A particle in a pentomino

· A B
C D ·
E · ·

A to E are unit squares. Bound the lowest eigenvalue λ of the continuum −∇² in the lettered region, with ψ = 0 on its walls. How is the kinetic energy shared between the directions?

Bounds, including the ranges in percent, are rounded outwards (lower ones down, upper ones up). Gaps and those ranges come from the printed bounds.

Enlarging the region lowers λ, so the enclosing 3×3 box gives λ ≥ π²(1/9 + 1/9) ≥ 2.193. Rounding it into a disc of the same area 5 also lowers it (Faber–Krahn), so λ ≥ 2.4048²π/5 ≥ 3.633. Along a wall-to-wall chord of length ℓ, the kinetic energy is at least π²/ℓ² per unit probability. Summed over the axis-parallel chords through a point, 1/ℓ² is 1/4 + 1/4 = 1/2 in A, C and D; 1/4 + 1 = 5/4 in B and E. So λ ≥ π²/2 ≥ 4.934.

The inscribed 2×1 rectangle AB gives λ ≤ 5π²/4 ≤ 12.34. A better trial state mixes the normalized ground states of four rectangles, each extended by zero: u₁ on AB (2×1, level 12.34), u₂ on AD (1×2, level 12.34), u₃ on CD (2×1, level 12.34) and u₄ on CE (1×2, level 12.34). Where they overlap, (∫uᵢuⱼ, ∫∇uᵢ·∇uⱼ) is (0.360, 1.78) for u₁u₂, u₂u₃ and u₃u₄. These are rounded to the safe side, and ψ = 3u₁ + 5u₂ + 5u₃ + 3u₄ has ∫ψ² ≥ 107.6 and ∫|∇ψ|² ≤ 1034.92, so λ ≤ 9.619.

Hersch's method gives each shared edge its own number p, and adds p∫ψ² over that edge to the energy on one side and −p∫ψ² on the other, which changes nothing in total. Each square then separates into intervals with these Robin coefficients at their ends (∞ at walls), and λ is at least the lowest square's level. The table gives each interval's two coefficients and its ground state, with rounded constants and coordinates measured within the square, and adds up the exact levels, each rounded down.

square | x ends: ground state | y ends: ground state | level ≥
A | (∞, 1.9): sin(2.27x) | (−0.5, ∞): sin(1.17(1−y)) | 5.14 + 1.35 = 6.49
B | (−1.9, ∞): sinh(1.80(1−x)) | (∞, ∞): sin(πy) | −3.24 + 9.86 = 6.62
C | (∞, −0.5): sin(1.17x) | (1.9, ∞): sin(2.27(1−y)) | 1.35 + 5.14 = 6.49
D | (0.5, ∞): sin(1.84(1−x)) | (∞, 0.5): sin(1.84y) | 3.37 + 3.37 = 6.74
E | (∞, ∞): sin(πx) | (∞, −1.9): sinh(1.80y) | 9.86 − 3.24 = 6.62

Hence λ ≥ 6.49, set by A and C. Subdividing tightens this. Each row below uses the optimal p on its grid for the lower bound, and Rayleigh–Ritz with piecewise biquadratic functions for the upper one. Graded parts grow as 1:3:5:… from both ends.

parts per side | numbers p | functions | lower | upper | gap/upper | time
1 | 4 | 9 | 6.60 | 8.49 | 22% | 8 ms
2 equal | 28 | 57 | 7.37 | 8.35 | 12% | 10 ms
4 equal | 136 | 273 | 7.82 | 8.28 | 5.6% | 20 ms
8 equal | 592 | 1185 | 8.05 | 8.25 | 2.4% | 60 ms
8 graded | 592 | 1185 | 8.12 | 8.23 | 1.3% | 60 ms
16 graded | 2464 | 4929 | 8.194 | 8.224 | 0.36% | 0.3 s

The certificate's 6.49 closes 47% of the gap between the chords' 4.934 and the upper bound 8.224.

Let T be the ground state's kinetic energy along the x axis. Multiplying that term by t is the same as dividing lengths along the axis by √t, and the new level is at most 8.224 + (t − 1)T.

t | lower | upper | hence
0.25 | 4.369 | 4.386 | T ≤ 5.14
0.64 | 6.569 | 6.608 | T ≤ 4.60
0.81 | 7.364 | 7.409 | T ≤ 4.53
1.21 | 8.999 | 9.054 | T ≥ 3.69
1.44 | 9.839 | 9.897 | T ≥ 3.67
4 | 17.478 | 17.544 | T ≥ 3.08

With 8.194 ≤ λ ≤ 8.224, T is 44% to 56% of λ along x (the best trial state has 50.0%).